Anisotropic chiral two-photon Rabi model with a Stark term: bounds on ⟨σz⟩

A doublet (σz = ±1, σ₊ = σ₋† = |↑⟩⟨↓|) couples to untruncated oscillators a and b. In units of a's quantum,
H = a†a + b†b + 1.5σz − 0.5σz a†a + 0.3(a²σ₊ + a†²σ₋) + 0.1(b†²σ₊ + b²σ₋).
Enclose ⟨σz⟩ in the lowest of the states that H connects to |0,0,↓⟩ (no quanta in a, none in b).

Bounds are rounded outwards (lower ones down, upper ones up), and pivots are rounded down. Widths come from the printed numbers.

a²σ₊ annihilates |0,0,↓⟩, and b†²σ₊ and a†²σ₋ alternately generate |0,0,↓⟩, |0,2,↑⟩, |2,2,↓⟩, |2,4,↑⟩, |4,4,↓⟩, …. In this chain d(n) = ⟨n|H|n⟩ and β(n) = ⟨n−1|H|n⟩², counting sites from 0.
|2j,2j,↓⟩: d(2j) = 2j + 2j − 1.5 + 0.5(2j) = 5j − 1.5, β(2j) = 0.09(2j)(2j−1).
|2j,2j+2,↑⟩: d(2j+1) = 2j + (2j+2) + 1.5 − 0.5(2j) = 3j + 3.5, β(2j+1) = 0.01(2j+2)(2j+1).
Thus d = −1.5, 3.5, 3.5, 6.5, 8.5, 9.5, 13.5, 12.5, … and β = 0, 0.02, 0.18, 0.12, 1.08, 0.3, 2.7, 0.56, ….

The lowest state is a trial state for H + εσz, whose lowest level therefore obeys E(ε) ≤ E(0) + ε⟨σz⟩. So E(0) is needed from above, and E(±ε) from below. The state ψ = (100, −3) has Σψ² = 10009 and Σdψ² = −15000 + 31.5 = −14968.5, and the links subtract 2(300√0.02) ≥ 84.8, so ⟨H⟩ ≤ (−14968.5 − 84.8)/10009 ≤ −1.5039. Its own value of σz, (−10000 + 9)/10009 ≈ −0.998, is no bound.

For ε = 0.05, d(2j) = 5j − 1.55 and d(2j+1) = 3j + 3.55. For any weight q > 0, a link can lower the energy by at most qψ(n)² + (β/q)ψ(n−1)², by a completed square. So H ≥ diag R, with R(n) = d(n) − q(n) − β(n+1)/q(n+1) and q(0) = 0. The weights q(2j) = 2(2j) and q(2j+1) = 1.25(2j+2) give
R(2j) = 5j − 1.55 − 2(2j) − 0.008(2j+1) = 0.984j − 1.558,
R(2j+1) = 3j + 3.55 − 1.25(2j+2) − 0.045(2j+1) = 0.41j + 1.005.
Beyond site 3, R(n) ≥ R(4) = 0.41 ≥ x = −1.5541, so there the pivots of H − x, eliminated inwards by p(n) = d(n) − x − β(n+1)/p(n+1), are at least q(n). From q(4) = 8, rounding down:
p(3): 8.1041 − 1.08/8 → 7.9691
p(2): 5.0041 − 0.12/7.9691 → 4.989
p(1): 5.1041 − 0.18/4.989 → 5.068
p(0): 0.0041 − 0.02/5.068 → 0.0001
All are positive, so E(0.05) ≥ −1.5541.

For ε = −0.05, d(2j) = 5j − 1.45 and d(2j+1) = 3j + 3.45. The same q gives R(2j) = 0.984j − 1.458 and R(2j+1) = 0.41j + 0.905. Beyond site 3, R(n) ≥ R(4) = 0.51 ≥ x = −1.4543, and from q(4) = 8:
p(3): 7.9043 − 1.08/8 → 7.7693
p(2): 5.0043 − 0.12/7.7693 → 4.9888
p(1): 4.9043 − 0.18/4.9888 → 4.8682
p(0): 0.0043 − 0.02/4.8682 → 0.0001
So E(−0.05) ≥ −1.4543.

Hence ⟨σz⟩ ≥ (−1.5541 + 1.5039)/0.05 = −1.004 (which is trivial) and ⟨σz⟩ ≤ (−1.5039 + 1.4543)/0.05 = −0.992. With more digits in the energies:
last site kept | ε | lower | upper | width/range of σz
1 | ±0.1 | −0.99881 | −0.99794 | 4.4e-4
1 | ±0.01 | −1.0021 | −0.9947 | 0.0037
1 | ±0.001 | −1.035 | −0.962 | 0.037
3 | ±0.1 | −0.99845 | −0.99831 | 7.0e-5
3 | ±0.01 | −0.998388 | −0.998373 | 7.5e-6
3 | ±0.001 | −0.9983828 | −0.9983784 | 2.2e-6
5 | ±0.1 | −0.99845 | −0.99831 | 7.0e-5
5 | ±0.01 | −0.998388 | −0.998374 | 7.0e-6
5 | ±0.001 | −0.9983813 | −0.9983799 | 7.0e-7

The curvature −E″(0) ≈ 0.0013 adds about 0.0013|ε| to the width at small ε, while errors in the energies are divided by |ε|. From the row with last site 5 and ε = ±0.001, −0.9983813 ≤ ⟨σz⟩ ≤ −0.9983799.